Casimir bounds for Mn₉ as a 9-site fragment of the simple cubic lattice

Sites 1, 2, 3, 4, 6, 7, 8 are Mn³⁺ (s = 2); sites 5, 9 are Mn²⁺ (s = 5/2). H = Σ J Sᵢ·Sⱼ over 11 bonds (model values, cm⁻¹):
J = 20 on 1–3, 2–3, 2–4, 3–6, 4–8, 6–7
J = 4 on 5–9
J = −2 on 3–5, 4–5, 6–9, 8–9
Bound E₀, the lowest of its 2,812,500 energies, by splitting H into solvable pieces.

Bounds, including those in the coupled state's steps, are rounded outwards (lower ones down, upper ones up). Gaps, the slack and its shares come from the printed numbers.

If H is a sum of pieces, E₀ is at least the sum of their lowest eigenvalues. S(A) sums the spins on the sites A, so S(A)² = Σ s(s+1) + 2Σ Sᵢ·Sⱼ. Two such spins of sizes a and b, coupled to c (written a ⊗ b → c), have S(A)·S(B) = [c(c+1) − a(a+1) − b(b+1)]/2.

Minimizing each bond, E₀ ≥ −6×20×2×(2 + 1) − 4×2×2×(5/2) − 4×(5/2)×(5/2 + 1) = −795. That would need S₃·S(1,2,6) = −3×6 = −18, below its minimum −14.

A star is a site with some of its neighbours. A linear program shares the couplings among stars:
  20 S₃·S(1,2,6) ≥ −20×2×(6 + 1) = −280
  20 S₄·S(2,8) ≥ −20×2×(4 + 1) = −200
  −2 S₃·S₅ ≥ −2×2×(5/2) = −10
  −2 S₄·S₅ ≥ −2×2×(5/2) = −10
  4 S₅·S₉ ≥ −4×(5/2)×(5/2 + 1) = −35
  20 S₆·S₇ ≥ −20×2×(2 + 1) = −120
  −2 S₆·S₉ ≥ −2×2×(5/2) = −10
  −2 S₈·S₉ ≥ −2×2×(5/2) = −10
So E₀ ≥ −280 − 200 − 10 − 10 − 35 − 120 − 10 − 10 = −675. Bicliques such as S(2,5)·S(3,4) gain nothing.

Any state's mean energy bounds E₀ from above. A collinear state with 3, 4, 5, 7 down satisfies every bond and gives −6×80 − 25 − 4×10 = −545. In a coupled state Sᵢ acts as gᵢS(A) (projection theorem), with g = 1 at first. Joining A to B adds the energy K times the product S(A)·S(B), where K = Σ J gᵢgⱼ over the bonds between them:
  Align S(1,6) to 4: g = 1/2.
  Align S(2,8) to 4: g = 1/2.
  Align S(3,7) to 4: g = 1/2.
  S(2,8) with S₄, 4 ⊗ 2 → 2: product (6 − 20 − 6)/2 = −10, K = 2×20×(1/2) = 20, energy −200; g scales by (20 − 10)/6 = 5/3 and −2/3.
  S(1,6) with S(2,4,8), 4 ⊗ 2 → 6: product (42 − 20 − 6)/2 = 8, K = 0, energy 0; g scales by (20 + 8)/42 = 2/3 and 1/3.
  S(1,2,4,6,8) with S(3,7), 6 ⊗ 4 → 2: product (6 − 42 − 20)/2 = −28, K = 3×20×(1/3)×(1/2) + 20×(5/18)×(1/2) = 115/9, energy −3220/9; g scales by (42 − 28)/6 = 7/3 and −4/3.
  S(1,2,3,4,6,7,8) with S₉, 2 ⊗ 5/2 → 9/2: product (24.75 − 6 − 8.75)/2 = 5, K = −2×(7/9) − 2×(35/54) = −77/27, energy −385/27; g scales by (6 + 5)/24.75 = 4/9 and 5/9.
  S(1,2,3,4,6,7,8,9) with S₅, 9/2 ⊗ 5/2 → 2: product (6 − 24.75 − 8.75)/2 = −13.75, K = −2×(−8/27) − 2×(−56/243) + 4×(5/9) = 796/243, energy < −45.04.
So E₀ ≤ −200 − 3220/9 − 385/27 − 45.04 < −617.07, with S = 2.

method | certified E₀ | relative gap to −637.90
11 bonds | ≥ −795.00 | 25%
+ 29 stars | ≥ −675.00 | 5.8%
+ 3 bicliques | ≥ −675.00 | 5.8%
+ mixtures of S(A)², S(B)², S(A)·S(B) (0.6 s) | ≥ −675.00 | 5.8%
SDP, ⟨O†O⟩ ≥ 0 for O linear in the spins (36 moments, <0.1 s) | ≥ −812.97 | 27%
SDP, O quadratic (702 moments, 0.3 s) | ≥ −639.46 | 0.24%
collinear | ≤ −545.00 | 15%
coupled | ≤ −617.07 | 3.3%
matrix-product state (80 multiplets kept, S = 2, 1 s) | ≤ −637.90 | 0

Uncertified ⟨Sᵢ·Sⱼ⟩ in the matrix-product state (coupled state in brackets): −4.84 (−4.67) on 1–3, −4.45 (−3.89) on 2–3, −4.70 (−5.00) on 2–4, 4.28 (4.07) on 3–5, −4.28 (−4.67) on 3–6, 4.26 (3.17) on 4–5, −5.08 (−5.00) on 4–8, −7.80 (−7.64) on 5–9, −5.28 (−4.67) on 6–7, 4.05 (3.89) on 6–9, 4.43 (3.24) on 8–9. The last split's slack, −637.9 + 675 = 37.1, divides among its pieces by how far their means in that state (from unrounded correlations) exceed their minima:
piece | mean | minimum | share
20 S₆·S₇ | −105.6 | −120 | 39%
20 S₃·S(1,2,6) | −271.4 | −280 | 23%
20 S₄·S(2,8) | −195.6 | −200 | 12%
4 S₅·S₉ | −31.2 | −35 | 10%
−2 S₆·S₉ | −8.1 | −10 | 5%
−2 S₄·S₅ | −8.5 | −10 | 4%
−2 S₃·S₅ | −8.6 | −10 | 4%
−2 S₈·S₉ | −8.9 | −10 | 3%